Relaxation rate of a birth–death process with self-repressed production

A count n = 0, 1, 2, … rises by one at rate b(n) = 0.25n + 40/(n + 2) (division + self-repressed production) and falls by one at rate d(n) = n (decay). Bound the generator's gap Δ, with no cut-off on n.

Bounds are rounded outwards (lower ones down, upper ones up), and the constant B in Hardy's inequality is rounded up. Percentages come from the printed bounds.

For any observable f, the differences f(n+1) − f(n) decay under a tridiagonal matrix whose row n is −d(n), a(n) = b(n) + d(n+1), −b(n+1). Constants drop out, so its lowest level is Δ. A positive trial vector with successive ratios v(n) gives Chen's Barta-type bound Δ ≥ inf κ(n), κ = a(n) − d(n)/v(n−1) − b(n+1)v(n).
With v = 1, κ = (3n² + 15n + 178)/[4(n + 2)(n + 3)], and runs 89/12, 49/12, 2.75, 25/12, 143/84, 41/28, …. Its infimum is the limit n → ∞, so Δ ≥ 3/4.
With v = 11/10, κ = (29n³ + 464n² + 9n + 15994)/[440(n + 2)(n + 3)], and runs 6.06, 3.12, 181/88, 1.59, 1.37, 1.27, 1.23, 1.23, 1.25, 85/66, …. Its least value is at n = 7, so Δ ≥ 1.23.

From π(n+1)/π(n) = b(n)/d(n+1), the equilibrium π runs 0.000099, 0.0020, 0.0135, 0.0471, 0.1031, 0.1580, 0.1834, 0.1703, 0.1319, 0.0879, 0.0518, 0.0274, 0.0133, 0.0060, 0.0025, …, with median 6. Hardy's inequality gives Δ ≥ 1/(4B), where B is the largest product of a tail's probability and the resistance Σ1/(πb) between it and the median. From the unrounded π, the largest on each side are 0.1657 × 2.174 for n ≤ 4 and 0.1906 × 3.050 for n ≥ 9. So Δ ≥ 1/(4 × 0.582) ≥ 0.429.

To force κ ≥ x, take p(n) = b(n+1)v(n) from the pivots p(n) = a(n) − x − b(n)d(n)/p(n−1):
n | b | d | a | p at x = 1.3, rounded down | at 1.31, up
0 | 20 | 0 | 21 | 19.7 | 19.69
1 | 163/12 | 1 | 187/12 | 13.59 | 13.59
2 | 10.5 | 2 | 13.5 | 10.65 | 10.65
3 | 8.75 | 3 | 12.75 | 8.985 | 8.976
4 | 23/3 | 4 | 38/3 | 7.953 | 7.941
5 | 195/28 | 5 | 363/28 | 7.285 | 7.27
6 | 6.5 | 6 | 13.5 | 6.846 | 6.826
7 | 223/36 | 7 | 511/36 | 6.56 | 6.533
8 | 6 | 8 | 15 | 6.382 | 6.343
9 | 259/44 | 9 | 699/44 | 6.285 | 6.225
10 | 35/6 | 10 | 101/6 | 6.251 | 6.153
11 | 303/52 | 11 | 927/52 | 6.273 | 6.1
12 | 41/7 | 12 | 132/7 | 6.352 | 6.025
13 | 71/12 | 13 | 239/12 | 6.507 | 5.841
14 | 6 | 14 | 21 | 6.79 | 5.309
15 | 415/68 | 15 | 1503/68 | 7.32 | 3.55
16 | 56/9 | 16 | 209/9 | 8.321 | −6.131
17 | 483/76 | 17 | 1851/76 | – | –
As p(16) ≥ (5/4)b(17), continue with v = 5/4. Then κ(17 + j) − 1.3 ≥ (11j³ + 567j² + 8762j + 40440)/[80(j + 19)(j + 20)] ≥ 0, so Δ ≥ 1.3. The pivot −6.131 shows that a finite block has a level at or below 1.31, so Δ ≤ 1.31.

The same two tests, with x optimized:
pivots kept | tail v | Δ ≥ | Δ ≤ | width over the best upper bound | seconds
3 | 11/10 | 1.230 | 9.36 | 624% | 0.07
7 | 11/10 | 1.230 | 2.86 | 125% | 0.08
10 | 11/10 | 1.281 | 1.71 | 33% | 0.07
14 | 11/10 | 1.2992 | 1.345 | 3.5% | 0.06
17 | 21/20 | 1.30325 | 1.3078 | 0.35% | 0.07
21 | 21/20 | 1.30329 | 1.30342 | 0.010% | 0.07
24 | 21/20 | 1.30329 | 1.30331 | 0.0015% | 0.08

So 1.30329 ≤ Δ ≤ 1.30331, a width of 0.0015% of the upper bound. Hardy reaches 33% of that bound, and v = 11/10 reaches 94%. The test function n has ⟨b⟩/Var n ≈ 6.63/4.96, about 1.03 times that bound (uncertified).